The 1sσ level of FHe¹⁰⁺ at R = 0.25 bohr

An electron in ℝ³ has H = −½Δ − 9/r_A − 2/r_B in atomic units, with A and B fixed 0.25 apart. In ξ = (r_A+r_B)/0.25 and η = (r_B−r_A)/0.25, 1sσ has axial angular momentum m = 0, no node in ξ and no node in η. We enclose the 1sσ eigenvalue E.

Bounds are rounded outwards (lower ones down, upper ones up). Gaps and percentages come from the printed numbers, unless stated otherwise.

At R = 0 the level is the 1s state of charge 11, at −121/2. At large R, 1sσ becomes A's n = 1 parabolic state with n₁ = 0, n₂ = 0, at −81/2. The multipole series −81/2 − 2/R estimates −48.500, without proof.

With E = −32p², 2r_Ar_B(H−E) splits into
X = −∂(ξ²−1)∂ + p²(ξ²−1) − 2.75ξ on ξ > 1 and Y = −∂(1−η²)∂ + p²(1−η²) − 1.75η on |η| < 1.
Let α be X's lowest eigenvalue, and β Y's lowest. Both grow with p, and they cancel at the p of 1sσ. So any p and λ with α ≥ λ ≥ −β prove E ≥ −32p², and the reverse inequalities prove the reverse.

For a lower bound take p = 1.235 and λ = −0.4, and put ν = 2.75/2p = 275/247 and x = 2.47(ξ−1). Expand in Laguerre functions, f = e^(−x/2) Σ cₖLₖ(x). X is the diagonal 4.94(k+1/2) − ν(ν−1) − 2.75, plus D†D with D = x d/dx + x/2 − 28/247. D†D is a sum of squares that link neighbouring k. Dropping the squares that reach k ≥ 2 can only lower X + 0.4. It leaves a diagonal tail ≥ 9.87 and this form, exact in the proof and rounded here:
−0.006211c₀² + 4.934c₁² + (0.1134c₀ + c₁)².
Gaussian elimination, here and below on the exact form, gives the pivots 0.00664 (c₀), 4.00 (c₁). Each negative one counts an eigenvalue under λ, and with no negative pivot, α ≥ −0.4.

On series Σ (2l+1)uₗPₗ(η) of Legendre polynomials, Y − 0.4 has the form Σ [(2l+1)(l²+l−2.15)uₗ² + 1.75(l+1)(uₗ−uₗ₊₁)² + 1.525225(l+1)(l+2)(uₗ−uₗ₊₂)²/(2l+3)]. Dropping the squares that reach l ≥ 4 leaves a tail ≥ 17.85 and this symmetric 4×4 band matrix:
l | diagonal | to l+1 | to l+2 | pivot
0 | 0.6168 | −1.75 | −1.017 | 0.617
1 | 6.630 | −3.5 | −1.830 | 1.67
2 | 29.02 | −5.25 | – | 2.86
3 | 76.03 | – | – | 21.4
With no negative pivot, β ≥ 0.4 and E ≥ −32(1.235)² ≥ −48.81.

For an upper bound keep every square, but set the coefficients with k ≥ 2 or l ≥ 4 to zero, which can only raise α and β. At p = 1.225, λ = −0.41 and ν = 55/49, X + 0.41 gives
−0.02744c₀² + 4.873c₁² + (0.1224c₀ + c₁)² + (−0.8776c₁)²,
which is about −0.012 at (c₀, c₁) = (1, 0), so α < −0.41. Y − 0.41 gives Σ [(2l+1)(l²+l−2.16)uₗ² + 1.75(l+1)(uₗ−uₗ₊₁)² + 1.500625(l+1)(l+2)(uₗ−uₗ₊₂)²/(2l+3)], which is about −0.075 at (u₀, u₁, u₂, u₃) = (16, 5, 1, 0). So β < 0.41 and E < −48.02.

Keeping N Laguerre and L Legendre terms, and tuning p, gives these bounds on E. The spreads are the distances between the two bounds on α, and on β, at the true p.
N | L | α spread | β spread | lower | upper | gap/(−E) | time
0 | 0 | – | – | −146 | none | – | 6 ms
2 | 2 | 0.0003 | 1 | −85.6 | −46.5 | 81% | 6 ms
2 | 4 | 0.0003 | 0.01 | −48.66 | −48.44 | 0.45% | 6 ms
2 | 6 | 0.0003 | 6×10⁻⁶ | −48.4558 | −48.4506 | 0.011% | 6 ms
3 | 6 | 2×10⁻⁵ | 6×10⁻⁶ | −48.45207 | −48.45166 | 0.00085% | 4 ms
4 | 8 | 1×10⁻⁶ | 8×10⁻¹⁰ | −48.451762 | −48.451736 | 5.4×10⁻⁵% | 6 ms
5 | 8 | 2×10⁻⁷ | 8×10⁻¹⁰ | −48.4517457 | −48.4517425 | 6.6×10⁻⁶% | 6 ms
The first row, with no squares, solves 2p + 1.375/p − 1.890625/p² = 4.5. With long cuts but one whole group of squares omitted, the bound is −76.2 without p²(1−η²) (57% too low), −72.0 without 1.75(1−η) (49% too low) and −48.66 without D†D (0.43% too low). The estimate −48.500 was 0.10% too low.

Uncertified, the eigenfunctions of X and Y for 1sσ have ⟨ξ⟩ = 1.421, ⟨ξ²⟩ = 2.196, ⟨η⟩ = 0.534 and ⟨η²⟩ = 0.469. So ⟨1/r_A⟩ = 8(1.421 + 0.534)/(2.196 − 0.469) = 9.06, ⟨1/r_B⟩ = 8(1.421 − 0.534)/(2.196 − 0.469) = 4.11. Their unrounded values give ⟨−½Δ⟩ = 41.3 and, by the virial theorem, dE/dR = 29.

Changing the number of η nodes from 0, cuts that reach a gap of 0.01% before rounding give:
level | ξ, η nodes | p | N | L | E
1sσ | 0, 0 | 1.2 | 3 | 6 | [−48.453, −48.451]
2pσ | 0, 1 | 0.72 | 3 | 5 | [−16.473, −16.471]
3dσ | 0, 2 | 0.46 | 3 | 6 | [−6.8287, −6.8286]
4fσ | 0, 3 | 0.34 | 4 | 6 | [−3.7952, −3.7949]
5gσ | 0, 4 | 0.28 | 5 | 7 | [−2.4232, −2.4231]